A wire with eight sharp bends

A hard-walled strip of width 1 has mitred corners. Its centre line comes from infinity, turns 150° left at A, runs 3.5, turns 75° right at B, runs 1.5, turns 105° left at C, runs 1.5, turns 90° right at D, runs 2, turns 60° right at E, runs 3, turns 45° left at F, runs 1, turns 45° left at G, runs 1, turns 45° left at H, and goes on for ever. Bound the eigenvalues λₙ of −∇² below the continuum's edge π².

Bounds are rounded outwards (lower ones down, upper ones up), and the sector's radius is rounded down. Gaps and binding energies come from the printed numbers.

A 30° sector of radius 3.863 fits into the outer corner at A, out to the inner corner. The first zero of J₆ is below 9.937, so λ₁ ≤ (9.937/3.863)² ≤ 6.618, which is already below the edge.

Let the two leads start 1/4 beyond the first and last inner corners. Cut each lead off. A hard wall at the cut raises the levels. A Robin wall with the coefficient κ = √(t − ε), where t is that lead's threshold, can only lower any level that lies below the energy ε. With ε at the edge, finite elements (Lehmann–Goerisch from below, Ritz from above) bracket the count:

lead kept, in widths | Robin levels ≥ | hard levels ≤ | count | time
0 | 5.649, 8.241, 9.478, 9.594, 10.04 | 6.018, 8.244, 9.557, 9.879 | 3 to 4 | 1.0 s
1/2 | 5.800, 8.241, 9.517, 9.617, 10.03 | 5.856, 8.244, 9.553, 9.807, 10.18 | 4 | 0.9 s
3/2 | 5.822, 8.241, 9.535, 9.649, 10.00 | 5.832, 8.244, 9.547, 9.726, 10.12 | 4 | 1.1 s

Putting ε at each level gives the lower bounds below, and trial tails that decay at the rate κ give the upper ones. Binding is the edge minus the upper bound.

n | κ | lower | upper | binding/edge | gap/binding
1 | 2.009 | 5.8233 | 5.8294 | 40.9% | 0.15%
2 | 1.275 | 8.24263 | 8.24322 | 16.5% | 0.036%
3 | 0.572 | 9.54181 | 9.54223 | 3.32% | 0.13%
4 | 0.4346 | 9.68028 | 9.68054 | 1.92% | 0.14%

So exactly four levels lie below the edge. By the same method, a lone bend has its lowest level in [9.8208, 9.8210] at 45°, [9.7195, 9.7199] at 60°, [9.5159, 9.5166] at 75°, [9.1690, 9.1702] at 90°, [8.6429, 8.6454] at 105° and [5.8233, 5.8309] at 150°. So by the upper bounds λ₁ binds 1.00 times as strongly as the sharpest bend alone. The table gives the trial probabilities (uncertified).

n | AB | BC | CD | DE | EF | FG | GH | both ends
1 | 50.0% | <0.1% | <0.1% | <0.1% | <0.1% | <0.1% | <0.1% | 50.0%
2 | 4.7% | 36.5% | 45.9% | 12.6% | 0.2% | <0.1% | <0.1% | 0.1%
3 | 11.0% | 11.1% | 5.6% | 31.7% | 26.7% | 5.8% | 4.3% | 3.8%
4 | 6.8% | 4.8% | 3.0% | 9.0% | 10.9% | 18.9% | 21.3% | 25.3%